How a potential on H polarizes the rest of chloramine

Chloramine, NH₂Cl, has the mirror plane yz, with z pointing from N to Cl and the NH₂ bisector tilted by ω from −z towards +y. It has N–H = 1.02 Å, N–Cl = 1.77 Å, ∠HNH = 105° and ω = 67°. Ĥ is the Coulomb Hamiltonian of 14 electrons (12 more are frozen) in 10 orbitals: 6a′² 7a′² 2a″² 8a′² 9a′² 3a″² 10a′² of Hartree–Fock (RHF) in cc-pVDZ, and the 3 virtual combinations closest to the STO-3G space. Its rounded integrals define a finite-basis problem, not the continuum one. Energies are in Eh, with totals counted from E(RHF) = −515.072 Eh. The Fock levels are 6a′ −1.231 (50% on N), 7a′ −1.011 (65% on Cl), 2a″ −0.690 (56% on N), 8a′ −0.598 (49% on N), 9a′ −0.527 (54% on Cl), 3a″ −0.452 (94% on Cl), 10a′ −0.409 (60% on Cl), 11a′ 0.257 (52% on N), 12a′ 0.559 (59% on H) and 4a″ 0.579 (59% on H). Percentages are uncertified weights of orbitals on sets of like atoms and, below, of vectors in excitations i → a of the RHF determinant (only the largest are listed).

ψ is the lowest of 2528 ¹A′ states (in Cs), with energy E₀. Let O_b be the number of valence electrons on atom b, in Löwdin-orthogonalized projections of the valence STO-3G functions. Adding −εO_a to Ĥ, where a is one of the H atoms, changes ⟨O_b⟩ by εR_b to first order. Bound R_b, first when b is one of the H atoms, 2 bonds away. Bounds are rounded outwards. Widths are taken from the printed bounds; other table entries, intermediate steps and diagnostics use unrounded values.

As an exception, the self-response's ratio to the uncoupled one comes from the printed numbers. Its range is rounded outwards.

R_b = 2⟨f|K⁻¹|g⟩, where K = Ĥ − E₀, and f and g are the parts of O_aψ and O_bψ orthogonal to ψ. An untimed diagonalization, then verified, supplies ψ and the gap in K ⪰ Δ for each symmetry in which f has a part:
symmetry | states | lowest state | Δ | f consists of | ‖f‖ | ‖g‖ | ⟨f, g⟩
¹A′ | 2527 | 90% 10a′ → 11a′ | 0.270 | 43% 2a″ → 4a″ and 22% 6a′ → 12a′ | 0.4323 | 0.4323 | 0.1869
¹A″ | 2422 | 90% 3a″ → 11a′ | 0.315 | 44% 2a″ → 12a′ and 22% 6a′ → 4a″ | 0.4614 | 0.4614 | −0.2129

For any x and y, with residuals r = f − Kx and s = g − Ky, J = ⟨f, y⟩ + ⟨x, s⟩ is off by ⟨r|K⁻¹|s⟩. As ‖2K⁻¹ − 1/Δ‖ ≤ 1/Δ, R_b lies in 2J + (⟨r, s⟩ ± ‖r‖‖s‖)/Δ, summed over symmetries (Barnsley–Robinson). With x = y = 0 this is (0.1869 ± 0.4323×0.4323)/0.270 + (−0.2129 ± 0.4614×0.4614)/0.315 ≈ [−1.36, 1.39]. Taking x = f/ω, with f's mean excitation energy ω = 1.13 and 0.989, and y likewise, gives −0.0989 + (0.01015 ± 0.1007×0.1007)/0.270 + (−0.01235 ± 0.1111×0.1111)/0.315 ≈ [−0.18, −0.02]. Later rows make J stationary in larger spaces: the span of O_cψ over all atoms c, or excitations of the determinant. Widths are relative to the uncertified R_b = −0.0977.
x and y | dimension | ms | 2J | centre shift | ± | R_b | relative width | R_a
x = y = 0 | 0 | 60 | 0 | 0.016 | 1.368 | [−1.36, 1.39] | 2810% | [0.00, 2.74]
x ∝ f, y ∝ g | 2 | 94 | −0.099 | −0.002 | 0.077 | [−0.18, −0.02] | 164% | [0.76, 0.92]
span of all O_cψ | 3 | 78 | −0.09 | −0.009 | 0.07 | [−0.17, −0.02] | 154% | [0.77, 0.92]
singles | 21 | 250 | −0.099 | 0.054 | 0.317 | [−0.37, 0.28] | 665% | [0.72, 1.37]
up to doubles | 252 | 170 | −0.101 | 0.06 | 0.275 | [−0.32, 0.24] | 573% | [0.74, 1.30]
up to triples | 1183 | 340 | −0.0987 | 0.0076 | 0.0117 | [−0.103, −0.079] | 25% | [0.805, 0.829]
up to quadruples | 2989 | 440 | −0.0984 | 0.0057 | 0.0066 | [−0.100, −0.086] | 14% | [0.806, 0.820]
up to quintuples | 4459 | 920 | −0.097702 | 0.000043 | 0.000054 | [−0.09772, −0.09760] | 0.12% | [0.80716, 0.80728]

2J is no bound off the diagonal: it is too high in the row 'span of all O_cψ' and too low in 'up to doubles'. The 3 vectors made from the correlated ψ give an interval 3.7 times narrower than the 252 excitations of the determinant.

For all atoms, beside the uncertified sum over uncoupled RHF orbitals:
b | bonds from H | ⟨f, g⟩ | uncoupled | x ∝ f, y ∝ g | span of all O_cψ | up to quintuples | first of all the trial spaces to fix the sign
H | 0 | 0.3998 | 0.715 | [0.76, 0.92] | [0.77, 0.92] | [0.80716, 0.80728] | x ∝ f, y ∝ g
N | 1 | −0.3405 | −0.701 | [−0.65, −0.48] | [−0.62, −0.48] | [−0.53983, −0.53956] | x ∝ f, y ∝ g
Cl | 2 | −0.0333 | −0.012 | [−0.25, −0.08] | [−0.26, −0.11] | [−0.16994, −0.16978] | x ∝ f, y ∝ g
H | 2 | −0.0260 | −0.002 | [−0.18, −0.02] | [−0.17, −0.02] | [−0.09772, −0.09760] | x ∝ f, y ∝ g

Alternation of the sign with the number of bonds provably fails at Cl and the H 2 bonds away. By the best bounds on R_a, the self-response is 1.12 to 1.13 times the uncoupled one.